Raising a lower bound a few operators at a time: 8 electrons in 6 orbitals of methanesulfenic acid with its S–O bond stretched to 1.90 Å

Methanesulfenic acid (CH₄OS, SMILES CSO), with its S–O bond stretched from 1.66 to 1.90 Å. Bond lengths in Å: C–S 1.82. We keep 8 electrons in 6 atom-centred combinations of RHF/cc-pVDZ orbitals, and freeze the other 26. They are 1 = s(S), 2 = sp(C→S), 3 = sp(S→C), 4 = p(S), 5 = p(S→O), 6 = sp(O→S).

Let a_p and b_p remove an up and a down electron from orbital p, and E_pq = a_p†a_q + b_p†b_q. Then H = Σ h_pq E_pq + ½ Σ (pq|rs) (E_pq E_rs − δ_qr E_ps) is defined by these rounded integrals, with h_pq = h_qp and (pq|rs) = (qp|rs) = (rs|pq). Any others are set to zero. That can drop small repulsion integrals, apart from their mean field, which we add to h. With that and the rounding, this H is only a model of the active space. Energies are in millihartree.
h11 = −3527, h22 = −2619, h33 = −3390, h44 = −3147, h55 = −3297, h66 = −2817, h12 = −104, h13 = −237, h15 = −185, h16 = −79, h23 = −396, h24 = 1, h25 = −17, h26 = 10, h34 = 1, h35 = −90, h36 = −36, h45 = −1, h46 = −1, h56 = −269
(11|11) = 576, (11|22) = 276, (11|33) = 461, (11|44) = 470, (11|55) = 471, (11|66) = 272, (22|22) = 737, (22|33) = 414, (22|44) = 305, (22|55) = 305, (22|66) = 217, (33|33) = 598, (33|44) = 461, (33|55) = 474, (33|66) = 290, (44|44) = 478, (44|55) = 440, (44|66) = 280, (55|55) = 536, (55|66) = 374, (66|66) = 875
(12|12) = 5, (13|13) = 58, (14|14) = 93, (15|15) = 78, (16|16) = 3, (23|23) = 17, (24|24) = 3, (25|25) = 2, (34|34) = 43, (35|35) = 43, (45|45) = 31, (56|56) = 13
(11|12) = 17, (11|13) = −25, (11|15) = −15, (11|16) = 8, (11|23) = −4, (11|25) = 4, (11|26) = −3, (11|35) = −23, (11|36) = 3, (11|56) = −2, (22|12) = −34, (22|13) = 53, (22|15) = −9, (22|16) = 2, (22|23) = 23, (22|25) = −6, (22|35) = 8, (22|36) = −2, (33|13) = 61, (33|15) = 4, (33|16) = 4, (33|23) = 37, (33|26) = −3, (33|35) = 15, (33|36) = −3, (33|56) = 4, (44|12) = 4, (44|13) = 24, (44|15) = 13, (44|16) = 3, (44|23) = 10, (44|26) = −2, (44|35) = 4, (44|56) = 5, (55|12) = 6, (55|13) = 15, (55|15) = 48, (55|16) = 6, (55|23) = 7, (55|26) = −2, (55|35) = 19, (55|36) = 2, (55|56) = 22, (66|12) = 3, (66|13) = −3, (66|15) = 63, (66|16) = −23, (66|25) = 2, (66|35) = 24, (66|36) = −4, (66|56) = 3
(12|13) = −12, (12|15) = 4, (12|35) = −4, (13|15) = −19, (13|16) = 2, (13|23) = 16, (13|25) = −4, (13|35) = 5, (13|56) = −2, (14|24) = 3, (14|34) = 30, (14|45) = 16, (15|16) = −7, (15|23) = −5, (15|35) = 20, (15|36) = −2, (15|56) = 17, (16|35) = −3, (23|35) = 3, (24|34) = 3, (34|45) = 7, (35|36) = −2, (35|56) = 7

E₀ is the lowest energy of this finite-basis H for 8 electrons with total spin 0. ⟨H⟩ is linear in the moments γ_pq = ⟨E_pq⟩ and Γ(pq|rs) = ⟨E_pq E_rs⟩ − δ_qr γ_ps, the spin-free one- and two-electron reduced density matrices (RDMs). As H is real, we can take the state to be real, with γ_pq = γ_qp and Γ(pq|rs) = Γ(rs|pq) = Γ(qp|sr). Minimizing ⟨H⟩ over all values of the moments that meet a chosen set of necessary conditions is a semidefinite program, and gives a lower bound (the variational 2-RDM method, or bootstrap).

Our operators are the excitations E_pq, the triplet excitations M_pq = √6 b_p†a_q, the singlet pairs S_pq = b_q a_p + b_p a_q, the triplet pairs T_pq = √6 a_q a_p, the hole pairs S† and T†, and c_p = √2 a_p and c†. The square roots only clear fractions. Averaging a state over all directions of its spin leaves γ and Γ unchanged, so we always do so, for trial states too. Then γ and Γ determine the averages of our operators' products. Normal ordering gives
⟨S_pq†S_rs⟩ = Γ(pr|qs) + Γ(ps|qr)
⟨T_pq†T_rs⟩ = Γ(pr|qs) − Γ(ps|qr)
For holes, add 2δ_pq w_rs + 2δ_rs w_pq − δ_ps w_rq − δ_rq w_ps to each Γ(pq|rs), where w = δ − γ.

The N-representability conditions that we impose are:
- Sum rules, two for the number of electrons and one for the total spin: Σ γ_pp = 8, Σ_r Γ(pq|rr) = 7γ_pq and Σ_r Γ(pr|rq) = −2γ_pq.
- Box bounds: 0 ≤ γ_pp ≤ 2, 0 ≤ Γ(pp|qq) ≤ 4, and any other γ is within ±1 and Γ within ±2.
- ⟨A†A⟩ ≥ 0 for each single operator A above.
- The square O†O has ⟨O†O⟩ ≥ 0 for every real combination O of the operators in a chosen basis, so that their moment matrix ⟨A†B⟩ is positive semidefinite. It has a block for each type of operator, and the constant 1 counts as type E. Complete blocks give the P (S, T), Q (S†, T†) and G (E, M) conditions.

This H is small enough to diagonalize, so we do that first. To make a trial state, we take the main kets of the exact lowest state, and optimize and round their amplitudes. This trial state, which we don't normalize, gives an upper bound. In its kets, pq creates the singlet pair a_p†b_q† + a_q†b_p†, and pp creates a_p†b_p†.
ψ = 50|11 23 44 66⟩ + 48|11 23 44 56⟩ + 44|11 33 44 66⟩ + 39|11 22 44 56⟩ + 39|11 22 44 66⟩ + 39|11 33 44 56⟩ + 22|11 23 44 55⟩ + 20|11 22 44 55⟩ + 18|11 33 44 55⟩ − 6|11 26 33 44⟩ + 4|11 22 36 44⟩ − 4|23 44 55 66⟩ − 3|11 25 33 44⟩ − 3|16 23 44 55⟩ − 3|22 44 55 66⟩ − 3|33 44 55 66⟩ + 2|11 22 35 44⟩ + 2|11 25 44 66⟩ − 2|11 26 44 55⟩ − 2|11 36 44 55⟩ − 2|12 33 44 56⟩ − 2|12 33 44 66⟩ − 2|16 22 44 55⟩ − 2|16 33 44 55⟩ − 2|22 33 44 56⟩ − 2|22 33 44 66⟩ − |11 22 33 56⟩ − |11 23 55 66⟩ + |11 26 35 44⟩ + |11 35 44 66⟩ − |13 22 44 56⟩ − |15 23 44 66⟩ − |15 33 44 66⟩ + |26 33 44 55⟩
Its energy is U ≈ −15875.700, and its correlation energy, counted from the determinant of its most occupied natural orbitals, is 43. The orbitals hold 1.99, 0.99, 1.02, 2.00, 0.74 and 1.27 electrons, each rounded separately. By the gap we mean U minus the lower bound, and by a gain or loss a rise or fall of the lower bound. We also solve with complete blocks beforehand, and use that bound and E₀ to judge our progress and decide when to stop.

We start from 73 operators, and add 4 by a quick search that, after each solve, takes the candidate with the highest estimated gain per operator. That gives this basis:
Complete blocks: E, M
Block S†: S11†, S33†, S44†, S66†
The bound is then −15889.17.

At each step we look for single operators or small groups that would rule out the current minimizer, and shortlist them, mainly by cheap estimates that use ψ. We try each candidate by solving again, and keep the one that raises the bound most per operator. Those that we show or work through are picked afterwards: the winner, and a sample that favours large gains and violations. Choices are made before rounding, and ties or very near ties are broken arbitrarily. Gains, losses and computed bounds follow from the rounded gaps, so a very small gain or loss shows as zero. Moments, matrix entries, weights and other diagnostics are each rounded from unrounded values, so they can disagree in the last digits, or show as zero when small. Numbers are computed in floating point unless they are called proved. Proved bounds are rounded outwards, and the windows between them come from the printed numbers, as do percentages. By the minimizer we mean the optimal moments, taken near their analytic centre if they aren't unique.

The dual solution is a certificate: it writes ⟨H⟩ as the bound plus nonnegative terms, such as weighted squares. A term's slack is its value in ψ, so the slacks add up to the gap and show where the bound, or ψ, falls short. In a tight certificate, an operator's square can therefore have a large weight only if the operator nearly annihilates ψ. A certificate's split into squares isn't unique, so squares that we quote in different places can come from different splits. If a square averages to −v at the minimizer, forcing it up to zero should raise the bound by about kv²/2, where k is its stiffness. A new operator often gains more than that, since it allows other squares too. One extra solve gives the stiffness of every square: 1/k = gᵀ(∇²Φ)⁻¹g, where g is the gradient of that average with respect to the independent moments, and Φ = −μ Σ log det is the interior-point solver's barrier, summed over the blocks and scalar inequalities, at the central path's point with μ = gap/200.

Step 1. The gap is 13.47. We try 21 candidates, and show 7.
Slack in each block or other part of the certificate, leaving out any that rounds to zero: single operators 0.2, E 6.9, M 5.0, S† 1.4.
(a) The minimizer has γ55 = 0.754 (0.736 in ψ) and γ66 = 1.276 (1.267 in ψ). For A = T56† and B = T25†,
⟨A†A⟩ = 6 − 3γ55 − 3γ66 + Γ(55|66) − Γ(56|65) = 0
⟨A†B⟩ = 3γ26 + Γ(25|56) − Γ(26|55) = −0.19, ⟨B†B⟩ = 6 − 3γ22 − 3γ55 + Γ(22|55) − Γ(25|52) = 1.89
So O = A + 0.1B has ⟨O†O⟩ = −0.019, against 0.0031 in ψ.
Adding T25† and T56† would give the enlarged matrix the lowest eigenvalue −0.019, whose eigenvector's square has stiffness 5800, which suggests a gain of 1.0. They gain 0.70.
(b) The minimizer has Γ(15|15) = −0.103 (−0.05 in ψ; coefficient 78 in ⟨H⟩, counting every term with this moment), γ66 = 1.276 (1.267 in ψ), γ11 = 1.981, γ55 = 0.754, Γ(11|11) = 1.974, Γ(16|16) = −0.022, Γ(55|55) = 0.15, Γ(56|56) = 0.268 and Γ(66|66) = 0.654. For O = S66† − 0.9 S11† − 0.6 S55†,
⟨O†O⟩ = [4 − 4γ66 + 2Γ(66|66)] + 0.81[4 − 4γ11 + 2Γ(11|11)] + 0.36[4 − 4γ55 + 2Γ(55|55)] − 3.6Γ(16|16) − 2.4Γ(56|56) + 2.16Γ(15|15) = 0.204 + 0.019 + 0.462 + 0.079 − 0.643 − 0.222 = −0.101, against 0.022 in ψ.
Adding S55† would give eigenvalue −0.082 and stiffness 810, so we expect 2.7. It gains 3.56.
(c) The minimizer has γ66 = 1.276 (1.267 in ψ) and Γ(66|66) = 0.654 (0.668 in ψ). For A = S66† and B = S56†,
⟨A†A⟩ = 4 − 4γ66 + 2Γ(66|66) = 0.206
⟨A†B⟩ = −2γ56 + 2Γ(56|66) = −0.541, ⟨B†B⟩ = 2 − γ55 − γ66 + Γ(55|66) + Γ(56|65) = 1.21
So O = A + 0.4B has ⟨O†O⟩ = −0.033, against 0.0087 in ψ.
Adding S56† would give eigenvalue −0.035 and stiffness 1600, so we expect 1.0. It gains 2.27.
Gains from other candidates: S12† → 0.35; S15† → 0.04; S16† → 0.63; S36† → 0.43.
We keep S55†, which puts a singlet pair into p(S→O). To see why S66† and S55† go together, note that S66†|11 23 44 55⟩ = S55†|11 23 44 66⟩. These kets have amplitudes 22 and 50 in ψ, so they cancel in S66† − 0.44 S55†. Its square averages to 0.0091 in ψ, against 0.27 for S66† alone. The new certificate has S55† in the square of S66† − 0.57 S11† − 0.52 S55† − 0.22 S44† + …, with weight 60, and its cross terms with S55† supply 70 of the coefficient 78 of Γ(15|15) in ⟨H⟩.

Step 2. The gap is 9.91. We try 22 candidates, and show 10.
(a) The minimizer has Γ(56|66) = 0.620 (0.625 in ψ; coefficient 6 in ⟨H⟩) and Γ(16|16) = −0.030 (−0.023 in ψ; coefficient 3 in ⟨H⟩). For A = S66†, B = S56† and C = S11†,
⟨A†A⟩ = 4 − 4γ66 + 2Γ(66|66) = 0.253
⟨A†B⟩ = −2γ56 + 2Γ(56|66) = −0.564, ⟨B†B⟩ = 2 − γ55 − γ66 + Γ(55|66) + Γ(56|65) = 1.19
⟨A†C⟩ = 2Γ(16|16) = −0.059, ⟨B†C⟩ = 2Γ(15|16) = 0.107, ⟨C†C⟩ = 4 − 4γ11 + 2Γ(11|11) = 0.02
So O = A + 0.4B + 0.3C has ⟨O†O⟩ = −0.016, against 0.0056 in ψ.
Adding S56† would give eigenvalue −0.034 and stiffness 630, so we expect 0.36. It gains 1.73.
(b) The minimizer has γ15 = 0.005 (0.024 in ψ; coefficient −370 in ⟨H⟩) and γ35 = 0.084 (0.067 in ψ; coefficient −180 in ⟨H⟩). For A = T14†, B = T45† and C = T34†,
⟨A†A⟩ = 6 − 3γ11 − 3γ44 + Γ(11|44) − Γ(14|41) = 0
⟨A†B⟩ = 3γ15 + Γ(14|45) − Γ(15|44) = −0.011, ⟨B†B⟩ = 6 − 3γ44 − 3γ55 + Γ(44|55) − Γ(45|54) = 0.004
⟨A†C⟩ = −3γ13 + Γ(13|44) − Γ(14|43) = 0.013, ⟨B†C⟩ = 3γ35 + Γ(34|45) − Γ(35|44) = 0.009, ⟨C†C⟩ = 6 − 3γ33 − 3γ44 + Γ(33|44) − Γ(34|43) = 0.01
So O = A + 0.8B − 0.7C has ⟨O†O⟩ = −0.038, against 0.0003 in ψ.
Adding T14†, T34† and T45† would give eigenvalue −0.019 and stiffness 2700, so we expect 0.49. They gain 0.87.
Gains from other candidates: S12† → 0.27; S13† → 0.39; S23† → 0.48; S25† → 1.61; S26† → 1.48; S35† → 1.60; T14† and T34† → 0.45; T26† and T56† → 0.28.
We keep S56†, which puts a singlet pair into p(S→O) and sp(O→S). The operator S56† + 0.7 S55† puts an electron into the bonding combination of sp(O→S) and p(S→O), φ6 + 0.7φ5 (where φ_p is orbital p), which already holds 1.94 electrons. So its square averages to only 0.089 in ψ, against 1.2 for S56† alone. The new certificate has S56† in the square of S66† + 0.68 S56† + 0.22 S55† + 0.18 S11† + …, with weight 122, and its cross terms with S56† supply −408 of the coefficient −538 of γ56 in ⟨H⟩.

Step 3. The gap is 8.18. We try 20 candidates, and show 9.
Terms with most slack, taking at most one from each block: the square of S11† + 0.65 S44† + 0.24 S55† + 0.18 S33† + … with weight 76 has 1.4; the square of M16 − 0.77 M15 + 0.58 M36 + 0.57 M26 + … with weight 15 has 1.2.
(a) The minimizer has γ15 = 0.007 (0.024 in ψ; coefficient −370 in ⟨H⟩) and γ35 = 0.078 (0.067 in ψ; coefficient −180 in ⟨H⟩). For A = T14†, B = T45† and C = T34†,
⟨A†A⟩ = 6 − 3γ11 − 3γ44 + Γ(11|44) − Γ(14|41) = 0
⟨A†B⟩ = 3γ15 + Γ(14|45) − Γ(15|44) = −0.011, ⟨B†B⟩ = 6 − 3γ44 − 3γ55 + Γ(44|55) − Γ(45|54) = 0.003
⟨A†C⟩ = −3γ13 + Γ(13|44) − Γ(14|43) = 0.008, ⟨B†C⟩ = 3γ35 + Γ(34|45) − Γ(35|44) = 0.007, ⟨C†C⟩ = 6 − 3γ33 − 3γ44 + Γ(33|44) − Γ(34|43) = 0.006
So O = A + 0.9B − 0.7C has ⟨O†O⟩ = −0.034, against 0.0003 in ψ.
Adding T14†, T34† and T45† would give eigenvalue −0.015 and stiffness 3700, so we expect 0.42. They gain 0.74.
(b) The minimizer has Γ(13|13) = −0.042 (−0.019 in ψ; coefficient 58 in ⟨H⟩) and Γ(35|35) = −0.04 (0.00 in ψ; coefficient 43 in ⟨H⟩). For A = S33†, B = S11†, C = S23† and D = S55†,
⟨A†A⟩ = 4 − 4γ33 + 2Γ(33|33) = 0.756
⟨A†B⟩ = 2Γ(13|13) = −0.084, ⟨B†B⟩ = 4 − 4γ11 + 2Γ(11|11) = 0.022
⟨A†C⟩ = −2γ23 + 2Γ(23|33) = −0.954, ⟨B†C⟩ = 2Γ(12|13) = 0.090, ⟨C†C⟩ = 2 − γ22 − γ33 + Γ(22|33) + Γ(23|32) = 1.200
⟨A†D⟩ = 2Γ(35|35) = −0.08, ⟨B†D⟩ = 2Γ(15|15) = −0.12, ⟨C†D⟩ = 2Γ(25|35) = −0.08, ⟨D†D⟩ = 4 − 4γ55 + 2Γ(55|55) = 1.33
So O = A + 0.9B + 0.7C + 0.2D has ⟨O†O⟩ = −0.056, against 0.035 in ψ.
Adding S23† would give eigenvalue −0.029 and stiffness 1100, so we expect 0.46. It gains 0.88.
Gains from other candidates: S12† → 0.31; S15† → 0.74; S16† → 0.40; S35† → 0.41; S36† → 0.35; T14† and T45† → 0.51; T23† and T25† → 0.14.
We keep S23†, which puts a singlet pair into sp(C→S) and sp(S→C). The operator S23† + S33† puts an electron into the bonding combination of sp(C→S) and sp(S→C), φ2 + φ3, which already holds 1.98 electrons. So its square averages to only 0.045 in ψ, against 1.2 for S23† alone. The new certificate has S23† in the square of S33† + 0.88 S11† + 0.73 S23† − 0.12 S56† + …, with weight 32.

Step 4. The gap is 7.30. We try 18 candidates, and show 8.
Slack by part: E 3.2, M 2.7, S† 1.4.
(a) The minimizer has γ15 = 0.007 (0.024 in ψ; coefficient −370 in ⟨H⟩) and γ35 = 0.081 (0.067 in ψ; coefficient −180 in ⟨H⟩). For A = T14†, B = T45† and C = T34†,
⟨A†A⟩ = 6 − 3γ11 − 3γ44 + Γ(11|44) − Γ(14|41) = 0
⟨A†B⟩ = 3γ15 + Γ(14|45) − Γ(15|44) = −0.010, ⟨B†B⟩ = 6 − 3γ44 − 3γ55 + Γ(44|55) − Γ(45|54) = 0.002
⟨A†C⟩ = −3γ13 + Γ(13|44) − Γ(14|43) = 0.010, ⟨B†C⟩ = 3γ35 + Γ(34|45) − Γ(35|44) = 0.007, ⟨C†C⟩ = 6 − 3γ33 − 3γ44 + Γ(33|44) − Γ(34|43) = 0.006
So O = A + 0.9B − 0.7C has ⟨O†O⟩ = −0.036, against 0.0003 in ψ.
Adding T14†, T34† and T45† would give eigenvalue −0.016 and stiffness 3800, so we expect 0.49. They gain 0.71.
(b) The minimizer has Γ(15|35) = −0.027 (0.001 in ψ; coefficient 40 in ⟨H⟩). For A = S13†, B = S55† and C = S56†,
⟨A†A⟩ = 2 − γ11 − γ33 + Γ(11|33) + Γ(13|31) = 0.003
⟨A†B⟩ = 2Γ(15|35) = −0.055, ⟨B†B⟩ = 4 − 4γ55 + 2Γ(55|55) = 1.333
⟨A†C⟩ = Γ(15|36) + Γ(16|35) = 0.028, ⟨B†C⟩ = −2γ56 + 2Γ(55|56) = −1.250, ⟨C†C⟩ = 2 − γ55 − γ66 + Γ(55|66) + Γ(56|65) = 1.186
So O = A + 0.6B + 0.6C has ⟨O†O⟩ = −0.023, against 0.013 in ψ.
Adding S13† would give eigenvalue −0.022 and stiffness 2800, so we expect 0.68. It gains 1.10.
Gains from other candidates: S12† → 0.68; S15† → 0.66; S16† → 0.48; S26† → 0.17; T14†, T24† and T45† → 0.48; T14† and T45† → 0.42.
We keep S13†, which puts a singlet pair into s(S) and sp(S→C). Since S13† puts an electron into the nearly full s(S), it nearly annihilates ψ, and its square averages to only 0.0034 there. The new certificate has S13† in the square of S11† + 0.57 S13† + 0.52 S44† + 0.41 S33† + …, with weight 78, and its cross terms with S13† supply −249 of the coefficient −474 of γ13 in ⟨H⟩.

Step 5. The gap is 6.20. We try 20 candidates, and show 9.
(a) The minimizer has Γ(14|14) = 0.006 (0.001 in ψ; coefficient 93 in ⟨H⟩) and Γ(12|16) = 0.021 (−0.001 in ψ; coefficient 0 in ⟨H⟩). For A = S44†, B = S11† and C = S26†,
⟨A†A⟩ = 4 − 4γ44 + 2Γ(44|44) = 0.010
⟨A†B⟩ = 2Γ(14|14) = 0.0121, ⟨B†B⟩ = 4 − 4γ11 + 2Γ(11|11) = 0.018
⟨A†C⟩ = 2Γ(24|64) = −0.032, ⟨B†C⟩ = 2Γ(12|16) = 0.043, ⟨C†C⟩ = 2 − γ22 − γ66 + Γ(22|66) + Γ(26|62) = 0.34
So O = A − 0.8B + 0.2C has ⟨O†O⟩ = −0.011, against 0.019 in ψ.
Adding S26† would give eigenvalue −0.014 and stiffness 2600, so we expect 0.25. It gains 0.46.
(b) The minimizer has γ15 = 0.008 (0.024 in ψ; coefficient −370 in ⟨H⟩). For A = T14† and B = T45†,
⟨A†A⟩ = 6 − 3γ11 − 3γ44 + Γ(11|44) − Γ(14|41) = 0
⟨A†B⟩ = 3γ15 + Γ(14|45) − Γ(15|44) = −0.0072, ⟨B†B⟩ = 6 − 3γ44 − 3γ55 + Γ(44|55) − Γ(45|54) = 0.001
So O = A + 0.9B has ⟨O†O⟩ = −0.012, against 0.0002 in ψ.
Adding T14† and T45† would give eigenvalue −0.0068 and stiffness 5600, so we expect 0.13. They gain 0.25.
Gains from other candidates: S15†, S16† and S22† → 0.70; S16† → 0.24; S22† → 0.29; S25† → 0.45; S35† → 0.46; S36† → 0.26; T25† and T56† → 0.13.
We keep S26†, which puts a singlet pair into sp(C→S) and sp(O→S).

Step 6. The gap is 5.74. We try 18 candidates, and show 7.
(a) The minimizer has γ55 = 0.742 (0.736 in ψ). For A = S56†, B = S55†, C = S13† and D = S25†,
⟨A†A⟩ = 2 − γ55 − γ66 + Γ(55|66) + Γ(56|65) = 1.1884
⟨A†B⟩ = −2γ56 + 2Γ(55|56) = −1.2488, ⟨B†B⟩ = 4 − 4γ55 + 2Γ(55|55) = 1.3276
⟨A†C⟩ = Γ(15|36) + Γ(16|35) = −0.0072, ⟨B†C⟩ = 2Γ(15|35) = 0.0058, ⟨C†C⟩ = 2 − γ11 − γ33 + Γ(11|33) + Γ(13|31) = 0.004
⟨A†D⟩ = −γ26 + Γ(25|56) + Γ(26|55) = 0.0504, ⟨B†D⟩ = −2γ25 + 2Γ(25|55) = 0.058, ⟨C†D⟩ = Γ(12|35) + Γ(15|32) = 0.012, ⟨D†D⟩ = 2 − γ22 − γ55 + Γ(22|55) + Γ(25|52) = 0.674
So O = A + 0.94B + 0.6C − 0.2D has ⟨O†O⟩ = −0.0048, against 0.0071 in ψ.
Adding S25† would give eigenvalue −0.012 and stiffness 2200, so we expect 0.16. It gains 0.49.
(b) The minimizer has Γ(14|54) = −0.005 (0.000 in ψ; coefficient 32 in ⟨H⟩) and Γ(34|34) = −0.027 (−0.006 in ψ; coefficient 43 in ⟨H⟩). For A = S15†, B = S44† and C = S33†,
⟨A†A⟩ = 2 − γ11 − γ55 + Γ(11|55) + Γ(15|51) = 0.003
⟨A†B⟩ = 2Γ(14|54) = −0.009, ⟨B†B⟩ = 4 − 4γ44 + 2Γ(44|44) = 0.009
⟨A†C⟩ = 2Γ(13|53) = −0.030, ⟨B†C⟩ = 2Γ(34|34) = −0.05, ⟨C†C⟩ = 4 − 4γ33 + 2Γ(33|33) = 0.78
So O = A + 0.8B + 0.1C has ⟨O†O⟩ = −0.012, against 0.0077 in ψ.
Adding S15† would give eigenvalue −0.013 and stiffness 2700, so we expect 0.23. It gains 0.33.
Gains from other candidates: S16† → 0.22; S22† → 0.26; T16†, T25† and T56† → 0.27; T26† and T56† → 0.23; T36† and T56† → 0.16.
We keep S25†, which puts a singlet pair into sp(C→S) and p(S→O). The operator S25† + 1.3 S26† puts an electron into the bonding combination of p(S→O) and sp(O→S), φ5 + 1.3φ6, which already holds 1.95 electrons. So its square averages to only 0.085 in ψ, against 0.66 for S25† alone. The new certificate has S25† in the square of S55† + 0.83 S33† + 0.78 S56† − 0.31 S25† + …, with weight 31, and its cross terms with S25† supply 15 of the coefficient 20 of γ26 in ⟨H⟩.

Step 7. The gap is 5.25. We try 17 candidates, and show 6.
Slack by part: E 2.1, M 1.4, S† 1.8.
Terms with most slack: the square of S11† + 0.66 S44† + 0.58 S33† + 0.55 S13† + … with weight 81 has 1.0; the square of E22 + 0.88 E66 + 0.74 E53 − 2.16 + … with weight 33 has 0.8.
(a) The minimizer has Γ(14|54) = −0.004 (0.000 in ψ; coefficient 32 in ⟨H⟩) and Γ(34|34) = −0.026 (−0.006 in ψ; coefficient 43 in ⟨H⟩). For A = S15†, B = S44† and C = S33†,
⟨A†A⟩ = 2 − γ11 − γ55 + Γ(11|55) + Γ(15|51) = 0.002
⟨A†B⟩ = 2Γ(14|54) = −0.0081, ⟨B†B⟩ = 4 − 4γ44 + 2Γ(44|44) = 0.009
⟨A†C⟩ = 2Γ(13|53) = −0.028, ⟨B†C⟩ = 2Γ(34|34) = −0.052, ⟨C†C⟩ = 4 − 4γ33 + 2Γ(33|33) = 0.77
So O = A + 0.8B + 0.1C has ⟨O†O⟩ = −0.011, against 0.0077 in ψ.
Adding S15† would give eigenvalue −0.012 and stiffness 2400, so we expect 0.17. It gains 0.21.
(b) The minimizer has Γ(22|22) = 0.390 (0.394 in ψ) and Γ(22|23) = 0.4783 (0.4806 in ψ; coefficient 46 in ⟨H⟩). For A = S22†, B = S23† and C = S66†,
⟨A†A⟩ = 4 − 4γ22 + 2Γ(22|22) = 0.8198
⟨A†B⟩ = −2γ23 + 2Γ(22|23) = −0.9874, ⟨B†B⟩ = 2 − γ22 − γ33 + Γ(22|33) + Γ(23|32) = 1.188
⟨A†C⟩ = 2Γ(26|26) = −0.021, ⟨B†C⟩ = 2Γ(26|36) = −0.024, ⟨C†C⟩ = 4 − 4γ66 + 2Γ(66|66) = 0.26
So O = A + 0.8B + 0.15C has ⟨O†O⟩ = −0.0059, against 0.010 in ψ.
Adding S22† would give eigenvalue −0.011 and stiffness 720, so we expect 0.04. It gains 0.17.
(c) The minimizer has γ55 = 0.742 (0.736 in ψ). For A = T56† and B = T36†,
⟨A†A⟩ = 6 − 3γ55 − 3γ66 + Γ(55|66) − Γ(56|65) = 0.0121
⟨A†B⟩ = −3γ35 + Γ(35|66) − Γ(36|65) = −0.136, ⟨B†B⟩ = 6 − 3γ33 − 3γ66 + Γ(33|66) − Γ(36|63) = 1.09
So O = A + 0.1B has ⟨O†O⟩ = −0.0042, against 0.00093 in ψ.
Adding T36† and T56† would give eigenvalue −0.0047 and stiffness 11000, so we expect 0.12. They gain 0.20.
Gains from other candidates: S35† → 0.09; T14† and T45† → 0.11; T26† and T56† → 0.14.
We keep S15†, which puts a singlet pair into s(S) and p(S→O). Since S15† puts an electron into the nearly full s(S), it nearly annihilates ψ, and its square averages to only 0.0018 there. The new certificate has S15† in the square of S15† + 0.85 S11† + 0.73 S33† + 0.37 S55† + …, with weight 15, and its cross terms with S15† supply −73 of the coefficient −370 of γ15 in ⟨H⟩.

Step 8. The gap is 5.04. We try 16 candidates, and show 6.
The off-diagonal moments that lower the minimizer's energy most, relative to ψ, are Γ(15|66) = −0.008 (0.013 in ψ; coefficient 126 in ⟨H⟩), γ12 = −0.003 (−0.012 in ψ; coefficient −208 in ⟨H⟩), γ16 = 0.005 (−0.004 in ψ; coefficient −158 in ⟨H⟩) and Γ(35|35) = −0.028 (0.002 in ψ; coefficient 43 in ⟨H⟩).
add | lowest eigenvector of the enlarged matrix | eigenvalue −v | eigenvector's square in ψ | k | kv²/2 | gain
S16† | 0.7 S16† + 0.5 S33† + 0.4 S23† − 0.2 S66† + … | −0.0059 | 0.0047 | 3100 | 0.05 | 0.13
S22† | 0.6 S22† + 0.4 S23† + 0.4 S44† + 0.4 S66† + … | −0.012 | 0.0058 | 640 | 0.05 | 0.13
S35† | 0.6 S44† + 0.5 S35† + 0.3 S25† − 0.3 S11† + … | −0.010 | 0.0074 | 2700 | 0.14 | 0.32
T15†, T36†, T56† | T56† + 0.3 T15† + 0.1 T36† | −0.0057 | 0.00069 | 9000 | 0.15 | 0.24
T26†, T56† | T56† − 0.1 T26† | −0.0035 | 0.0018 | 12000 | 0.07 | 0.13
T36†, T56† | T56† + 0.1 T36† | −0.0050 | 0.00068 | 11000 | 0.14 | 0.23
We keep S35†, which puts a singlet pair into sp(S→C) and p(S→O). The operator S35† + S25† puts an electron into the bonding combination of sp(S→C) and sp(C→S), φ3 + φ2, which already holds 1.98 electrons. So its square averages to only 0.027 in ψ, against 0.60 for S35† alone. The new certificate has S35† in the square of S15† + 0.57 S55† − 0.49 S11† + 0.39 S35† + …, with weight 47.

Step 9. The gap is 4.72. We try 15 candidates, and show 8.
(a) The minimizer has Γ(13|63) = −0.011 (0.000 in ψ; coefficient 0 in ⟨H⟩). For A = S16†, B = S33† and C = S23†,
⟨A†A⟩ = 2 − γ11 − γ66 + Γ(11|66) + Γ(16|61) = 0.0051
⟨A†B⟩ = 2Γ(13|63) = −0.0220, ⟨B†B⟩ = 4 − 4γ33 + 2Γ(33|33) = 0.773
⟨A†C⟩ = Γ(12|63) + Γ(13|62) = 0.0148, ⟨B†C⟩ = −2γ23 + 2Γ(23|33) = −0.9538, ⟨C†C⟩ = 2 − γ22 − γ33 + Γ(22|33) + Γ(23|32) = 1.187
So O = A + 0.8B + 0.6C has ⟨O†O⟩ = −0.0059, against 0.010 in ψ.
Adding S16† would give eigenvalue −0.0056 and stiffness 3200, so we expect 0.05. It gains 0.11.
(b) The minimizer has γ55 = 0.740 (0.736 in ψ) and Γ(15|56) = −0.023 (−0.008 in ψ; coefficient 34 in ⟨H⟩). For A = T56†, B = T15† and C = T26†,
⟨A†A⟩ = 6 − 3γ55 − 3γ66 + Γ(55|66) − Γ(56|65) = 0.0129
⟨A†B⟩ = 3γ16 + Γ(15|56) − Γ(16|55) = −0.0046, ⟨B†B⟩ = 6 − 3γ11 − 3γ55 + Γ(11|55) − Γ(15|51) = 0.005
⟨A†C⟩ = −3γ25 + Γ(25|66) − Γ(26|65) = 0.132, ⟨B†C⟩ = Γ(12|56) − Γ(16|52) = −0.010, ⟨C†C⟩ = 6 − 3γ22 − 3γ66 + Γ(22|66) − Γ(26|62) = 1.09
So O = A + 0.4B − 0.1C has ⟨O†O⟩ = −0.0047, against 0.0012 in ψ.
Adding T15†, T26† and T56† would give eigenvalue −0.0044 and stiffness 8800, so we expect 0.09. They gain 0.16.
(c) The minimizer has γ55 = 0.740 (0.736 in ψ). For A = T56† and B = T36†,
⟨A†A⟩ = 6 − 3γ55 − 3γ66 + Γ(55|66) − Γ(56|65) = 0.0129
⟨A†B⟩ = −3γ35 + Γ(35|66) − Γ(36|65) = −0.133, ⟨B†B⟩ = 6 − 3γ33 − 3γ66 + Γ(33|66) − Γ(36|63) = 1.09
So O = A + 0.1B has ⟨O†O⟩ = −0.0028, against 0.00093 in ψ.
Adding T36† and T56† would give eigenvalue −0.0033 and stiffness 15000, so we expect 0.08. They gain 0.15.
Gains from other candidates: S12† → 0.09; S22† → 0.15; S36† → 0.13; T15†, T25† and T56† → 0.13; T26† and T56† → 0.12.
We keep S22†, which puts a singlet pair into sp(C→S). The operator S22† + S23† puts an electron into the bonding combination of sp(C→S) and sp(S→C), φ2 + φ3, which already holds 1.98 electrons. So its square averages to only 0.032 in ψ, against 0.83 for S22† alone. The new certificate has S22† in the square of S23† + 0.91 S33† + 0.42 S13† + 0.35 S22† − 0.11 S26† + …, with weight 54, and its cross terms with S22† supply 7.9 of the coefficient 20 of γ26 in ⟨H⟩.

Step 10. The gap is 4.57. We try 31 candidates, and show 10.
add | eigenvector | −v | in ψ | k | kv²/2 | gain
S12† | 0.6 S12† + 0.6 S66† + 0.4 S56† + 0.2 S11† + … | −0.0057 | 0.0013 | 4900 | 0.08 | 0.13
S16† | 0.7 S16† + 0.5 S23† + 0.4 S33† + 0.3 S22† + … | −0.0070 | 0.0028 | 3600 | 0.09 | 0.13
S36† | 0.8 S11† − 0.4 S36† − 0.4 S26† − 0.2 S35† + … | −0.0050 | 0.0032 | 4600 | 0.06 | 0.11
T13†, T16† | 0.8 T16† + 0.6 T13† | −0.0014 | 0.0037 | 3100 | <0.01 | 0.01
T14†, T46† | 0.9 T14† − 0.5 T46† | −0.0012 | 0.00005 | 4100 | <0.01 | 0.01
T23†, T25†, T56† | 0.8 T56† + 0.6 T23† + 0.1 T25† | −0.0048 | 0.0016 | 1600 | 0.02 | 0.06
T23†, T35† | T23† − 0.05 T35† | −0.00037 | 0.00078 | 15000 | <0.01 | 0.00
T35†, T56† | T56† − 0.09 T35† | −0.0016 | 0.0019 | 13000 | 0.02 | 0.03
T36†, T56† | T56† + 0.1 T36† | −0.0031 | 0.00063 | 15000 | 0.07 | 0.14
T45†, T46† | 0.9 T45† − 0.5 T46† | −0.00078 | 0.00023 | 2500 | <0.01 | 0.00
We keep S12†, which puts a singlet pair into s(S) and sp(C→S). The new certificate has S12† in the square of S23† − 0.95 S15† − 0.91 S11† − 0.62 S12† + 0.42 S13† + …, with weight 16, and its cross terms with S12† supply −8.5 of the coefficient −24 of Γ(12|31) in ⟨H⟩.

Step 11. The gap is 4.44. We try 13 candidates.
As a check, we then solve for each operator not yet in block S†, with these gains: S14† → 0.00; S16† → 0.16; S24† → 0.00; S34† → 0.00; S36† → 0.13; S45† → 0.00; S46† → 0.00.
The best of these is also the best of our candidates. We keep S16†, which puts a singlet pair into s(S) and sp(O→S). The new certificate has S16† in the square of S11† − S66† + 0.9 S16† + 0.67 S13† + …, with weight 16.

Step 12. The gap is 4.28. We try 25 candidates, and show 7.
add | eigenvector | −v | in ψ | k | kv²/2 | gain
S36† | 0.6 S11† − 0.5 S36† − 0.4 S26† − 0.3 S35† + … | −0.0058 | 0.0029 | 5400 | 0.09 | 0.13
T14†, T45† | 0.7 T14† + 0.7 T45† | −0.0032 | 0.00011 | 8000 | 0.04 | 0.09
T15†, T26†, T56† | 0.9 T56† + 0.3 T15† − 0.1 T26† | −0.0032 | 0.0012 | 12000 | 0.06 | 0.13
T23†, T35† | T23† − 0.05 T35† | −0.00065 | 0.00078 | 17000 | <0.01 | 0.01
T25†, T56† | T56† + 0.09 T25† | −0.0013 | 0.0025 | 15000 | 0.01 | 0.02
T26†, T56† | T56† − 0.1 T26† | −0.0023 | 0.0018 | 16000 | 0.04 | 0.07
T36†, T56† | T56† + 0.1 T36† | −0.0027 | 0.00063 | 16000 | 0.06 | 0.13
We keep S36†, which puts a singlet pair into sp(S→C) and sp(O→S). Note that S36†|11 23 44 56⟩ = −S35†|11 23 44 66⟩ and S36†|11 26 35 44⟩ = −S35†|11 23 44 66⟩. In ψ, |11 23 44 56⟩, |11 26 35 44⟩ and |11 23 44 66⟩ have amplitudes 48, 1 and 50, so they cancel in S36† + 0.98 S35†. Its square averages to 0.075 in ψ, against 0.38 for S36† alone. The new certificate has S36† in the square of S11† − 0.41 S36† − 0.41 S35† − 0.38 S26† + …, with weight 32.

Step 13. The gap is 4.15. We try 26 candidates, and show 6.
add | eigenvector | −v | in ψ | k | kv²/2 | gain
S14† | 0.7 S14† + 0.6 S66† + 0.2 S56† − 0.1 S16† + … | −0.00064 | 0.00055 | 570 | <0.01 | 0.00
S14†, S24†, S45† | 0.7 S14† − 0.6 S45† + 0.3 S24† + 0.2 S66† + … | −0.0014 | 0.00014 | 3800 | <0.01 | 0.04
S45† | 0.6 S45† + 0.5 S66† + 0.3 S33† − 0.2 S16† + … | −0.00025 | 0.0012 | 2400 | <0.01 | 0.00
T13†, T26†, T56† | 0.9 T56† − 0.3 T13† − 0.1 T26† | −0.0036 | 0.0023 | 3100 | 0.02 | 0.08
T14†, T45† | 0.7 T14† + 0.7 T45† | −0.0032 | 0.00011 | 7800 | 0.04 | 0.08
T36†, T56† | T56† + 0.1 T36† | −0.0027 | 0.00063 | 16000 | 0.06 | 0.12
We keep T36† and T56†. Note that T56†|11 26 33 44⟩ = T36†|11 23 44 56⟩. These kets have amplitudes −6 and 48 in ψ, so they cancel in T56† + 0.12 T36†. Its square averages to 0.00063 in ψ, against 0.015 for T56† alone. The new certificate has T36† in the square of T56† + 0.12 T36†, with weight 87, and its cross terms with T36† supply −63 of the coefficient −180 of γ35 in ⟨H⟩.

At step 13 we also tried adding many operators at once and pruning them, but got no better small group. With 14 operators added, the bound is −15879.73 and the gap is 4.03. We stop here, because little is left to gain in this way.

To judge what completing one block would gain, we can add up kv²/2 over the negative eigenvectors that it would have at the last minimizer:
block | lowest eigenvalue | Σ kv²/2 | gain
S | −0.026 | 0.17 | 0.30
S† | −0.0014 | <0.01 | 0.05
T | 0.0065 | 0 | 0.00
T† | −0.0073 | 0.08 | 0.34
Completing every block, which gives all of P, Q and G, would leave a gap of 3.16. Adding the T1 and T2 conditions as well, ⟨O†O + OO†⟩ ≥ 0 for every cubic O, would leave 1.658.

To see which of the first 12 choices still matter, we take each out of the final basis in turn:
operators | gain when added | loss if removed now
S55† | 3.56 | 1.89
S56† | 1.73 | 0.36
S23† | 0.88 | 1.37
S13† | 1.10 | 0.35
S26† | 0.46 | 0.18
S25† | 0.49 | 0.08
S15† | 0.21 | 0.38
S35† | 0.32 | 0.22
S22† | 0.15 | 0.28
S12† | 0.13 | 0.20
S16† | 0.16 | 0.14
S36† | 0.13 | 0.12

The sum-of-squares certificate for the conditions that we chose, rounded to rational numbers and verified in exact arithmetic, proves E₀ ≥ −15879.73. These are some of its main squares:
weight | operator | slack
263 | E22 + 0.38 E32 − 0.34 E23 − 0.84 + … | 0.33
159 | E66 − 0.56 E65 + 0.34 E15 − 0.69 + … | 0.28
119 | M11 + 0.36 M55 + 0.32 M33 + 0.29 M66 + … | 0.14
86 | M33 + 0.55 M23 + 0.33 M22 − 0.26 M32 + … | 0.20
54 | S23† + 0.89 S33† + 0.37 S22† − 0.35 S12† + … | 0.18
33 | M55 + 0.75 M65 − 0.65 M56 − 0.29 M16 + … | 0.17

With the trial state, we have proved −15879.73 ≤ E₀ ≤ −15875.69, a window of 4.04, or 9.4% of ψ's correlation energy. Our earlier diagonalization gave E₀ ≈ −15877.35, so the lower bound is off by 2.38 and the upper by 1.66.